Ising network of six spins with a uniform cavity mode

With Pauli matrices X, Y, Z, and no cut-off on the quanta, whose energy is the unit,
H = h + a†a + gV(a + a†), g = 0.4,
h = X₁ + X₂ + X₃ + X₄ + X₅ + X₆ + 0.5(Z₁Z₂ + Z₁Z₅ + Z₂Z₃ + Z₂Z₄ + Z₂Z₅ + Z₂Z₆ + Z₃Z₄ + Z₄Z₅ + Z₄Z₆ + Z₅Z₆),
V = Z₁ + Z₂ + Z₃ + Z₄ + Z₅ + Z₆.
Enclose the lowest energy E.

Bounds are rounded outwards (lower ones down, upper ones up). Gaps come from the printed numbers.

h has the lowest level −6.456. With |A|² = A†A, dropping |a + gV|² leaves h − 0.16V² ≥ −7.174, where
V² = 6 + 2(Z₁Z₂ + Z₁Z₃ + Z₁Z₄ + Z₁Z₅ + Z₁Z₆ + Z₂Z₃ + Z₂Z₄ + Z₂Z₅ + Z₂Z₆ + Z₃Z₄ + Z₃Z₅ + Z₃Z₆ + Z₄Z₅ + Z₄Z₆ + Z₅Z₆).
The bound ignores the commutators
C = [h, V] = −2i(Y₁ + Y₂ + Y₃ + Y₄ + Y₅ + Y₆),
D = [V, C] = −4(X₁ + X₂ + X₃ + X₄ + X₅ + X₆),
C†C = 24 + 8(Y₁Y₂ + Y₁Y₃ + Y₁Y₄ + Y₁Y₅ + Y₁Y₆ + Y₂Y₃ + Y₂Y₄ + Y₂Y₅ + Y₂Y₆ + Y₃Y₄ + Y₃Y₅ + Y₃Y₆ + Y₄Y₅ + Y₄Y₆ + Y₅Y₆).

Eigenstates have ⟨[H, Va]⟩ = ⟨(C − V)a − gV²⟩ = 0. Adding cg times this and its adjoint turns the square into |a + g(1 − c)V − gcC|², and leaves h − g²[(1 + c²)V² − c(1 − c)D + c²C†C]. Its lowest level, a lower bound on E for any c, is at least −6.891 at c = 0.1, −6.816 at 0.15, −6.787 at 0.2, −6.809 at 0.25 and −6.886 at 0.3 (near the best of eleven values tried, 20 ms in all). For c = 0.2 the operator is
h − 0.1664V² + 0.0256D − 0.0064C†C = −1.152 + 0.8976(X₁ + X₂ + X₃ + X₄ + X₅ + X₆) − 0.0512(Y₁Y₂ + Y₁Y₃ + Y₁Y₄ + Y₁Y₅ + Y₁Y₆ + Y₂Y₃ + Y₂Y₄ + Y₂Y₅ + Y₂Y₆ + Y₃Y₄ + Y₃Y₅ + Y₃Y₆ + Y₄Y₅ + Y₄Y₆ + Y₅Y₆) + 0.1672(Z₁Z₂ + Z₁Z₅ + Z₂Z₃ + Z₂Z₄ + Z₂Z₅ + Z₂Z₆ + Z₃Z₄ + Z₄Z₅ + Z₄Z₆ + Z₅Z₆) − 0.3328(Z₁Z₃ + Z₁Z₄ + Z₁Z₆ + Z₃Z₅ + Z₃Z₆).

The adiabatic bound works with the coordinate q = (a + a†)/2 instead. The zero-point energy of an oscillator of frequency κ gives a†a ≥ (1 − κ²)q² − (1 − κ)/2, and what is left can be minimized at each q. The lowest level of h + 0.8qV is concave in q, so it lies above its chords, and its slope is at most 4.8 in size. At q = 0, ±0.4, …, ±2.8 it is at least −6.457, −6.583, −6.95, −7.531, −8.301, −9.24, −10.332, −11.567. With κ = 0.5 the worst piece is −6.216 − 0.9175q + 0.75q² − 0.25, at q ≈ 0.612, so E ≥ −6.747. A finer and wider grid gives −6.722 at κ = 0.5, and a coherent state at q = 0 gives E ≤ −6.456.

Ritz gives −6.600 with 1 quantum, −6.634 with 2, −6.6498 with 4 and −6.6512453 with 8. From below, E ≥ x if every 64×64 pivot Fₙ = h + n − x − (n + 1)g²VFₙ₊₁⁻¹V is positive, where a completed square shows Fₙ ≥ n/2 for large n. With that and Ritz at 32 quanta, E is in [−6.6512511, −6.6512510] (0.1 s). Relative to the shift from h's level (≈ 0.195) the gaps are 268% (square), 70% (commutator) and 36% (adiabatic).

uncertified means | h | V² | D | C†C
lowest level at c = 0 | −6.23 | 5.90 | 23.13 | 24.71
at c = 0.2 | −6.32 | 5.29 | 22.88 | 27.60
Ritz state, with ⟨a†a⟩ ≈ 0.15 | −6.22 | 4.63 | 22.15 | 36.64

As g varies, with the lower bounds on the left:
g | square | commutator (c) | adiabatic (κ) | E | coherent state
0.1 | −6.493 | −6.473 (0.2) | −6.472 (0.97) | [−6.466, −6.465] | −6.456
0.2 | −6.606 | −6.523 (0.2) | −6.516 (0.9) | [−6.495, −6.494] | −6.456
0.3 | −6.815 | −6.618 (0.2) | −6.585 (0.75) | [−6.550, −6.549] | −6.456
0.4 | −7.174 | −6.787 (0.2) | −6.722 (0.5) | [−6.652, −6.651] | −6.456
0.6 | −9.743 | −9.448 (0.1) | −9.646 (0) | [−9.213, −9.212] | −9.142
0.8 | −18.687 | −18.627 (0.03) | −19.044 (0) | [−18.553, −18.552] | −18.542